Bose–Hubbard model on the hexagonal close-packed lattice at filling 3/2

Each site of the infinite hexagonal close-packed lattice holds any number of bosons, n = b†b. A site has 6 in-plane bonds and 6 interlayer bonds.
H = −Σ_in-plane K_ij − Σ_interlayer K_ij + Σ u_i, with K_ij = b_i†b_j + h.c. and u = 50n(n − 1).
Bound e, the lowest energy per site at mean density ⟨n⟩ = 3/2.

Bounds and percentage ranges are rounded outwards (lower ends down, upper ends up). Gaps and other percentages come from the printed numbers.

Anderson's bound writes H as a sum of overlapping cluster Hamiltonians h, each at least its lowest level. A chemical potential handles the density: replacing u by v = u − 80n shifts e by −120. Each h conserves N = Σ n, so small N can be diagonalized (levels at or near the minimum are rounded down, to certified floors). For the tail of large N, h is bounded by a sum of one-site floors, since ±K_ij ≤ n_i + n_j.
An in-plane bond has h = −K₁₂ + (1/12)(v₁ + v₂). On |2, 1⟩, |3, 0⟩ (symmetrized) it is [−41/3, −√3; −√3, 5]. For N = 0…4 the lowest levels are 0, −7.667, −13.788, −13.8261, −11.265. For whole n the floor is (25/6)n² − (71/6)n ≥ 9n − 25 on each end, so h ≥ 9N − 50, which is at least −5 from N = 5 on.
An interlayer bond has the same h as an in-plane bond.
So e ≥ 120 + 3 × (−13.8261) + 3 × (−13.8261) ≥ 37.043.

Trial states bound e from above. The best Gutzwiller product of one-site states that was found has probabilities P(0), P(1), … ≈ 0.004, 0.503, 0.482, 0.011, <0.001, … with |⟨b⟩| = 0.87. From its unrounded amplitudes, on-site energy 51.561 and hopping −9.103 give e ≤ 42.458. Products of clusters of 2 sites, holding 1/6 of the interlayer bonds, give 42.443. Those of 3 sites, holding 1/9 of the in-plane bonds and 2/9 of the interlayer bonds, give 42.426. Those of 4 sites, holding 1/4 of the in-plane bonds and 1/4 of the interlayer bonds, give 42.408.

In the table, a cluster's bonds first have equal weights within a class, each with its share of its ends. Then each u, n and bond gets its own weight. The chemical potential is optimized for every entry. Sectors up to the listed N are certified one by one, on symmetric states, which hold the lowest level by Perron–Frobenius. A 4-clique is four mutually bonded sites. Gaps from the reweighted bounds to 42.408 are relative to T = 9.15, the size of the hopping energy in the cluster product.
clusters | sites | N ≤ | states in the largest sector | e ≥ (equal) | e ≥ (reweighted) | gap | seconds
bonds | 2, 2 | 24 | 13 | 37.043 | 37.043 | 59% | 0.1
triangles | 3, 3, 3 | 8 | 25 | 39.986 | 40.052 | 26% | 0.2
4-cliques | 4 | 10 | 67 | 40.196 | 40.196 | 24% | 0.08

For the 4-cliques, leaving the weights of n or of u unoptimized gives 40.196 or 40.196. With all weights free, also making equivalent sites agree on every P(n) up to n = 5 adds nothing visible. At the reweighted optimum (40.196) the 4-site cluster has N = 6, and P(n) ≈ 0.005, 0.500, 0.485, 0.010, <0.001, … on a site of degree 3, against 0.004, 0.503, 0.482, 0.011, <0.001, … in the cluster product. Thus 40.196 ≤ e ≤ 42.408, and the Gutzwiller bound is too high by 0.54% to 25% of T.

With the hopping scaled by s, using reweighted 4-cliques:
s | e ≥ | Gutzwiller e ≤ | its largest |⟨b⟩|
1/4 | 47.871 | 48.408 | 0.75
1/2 | 45.507 | 46.623 | 0.79
3/4 | 42.940 | 44.639 | 0.83
5/4 | 37.297 | 40.091 | 0.90
3/2 | 34.263 | 37.552 | 0.93
2 | 27.848 | 32.017 | 0.98
As e is concave in s, the true hopping energy at s = 1 is at least (27.848 − 42.408)/1 = −14.56 and at most (42.408 − 47.871)/0.75 = −7.284.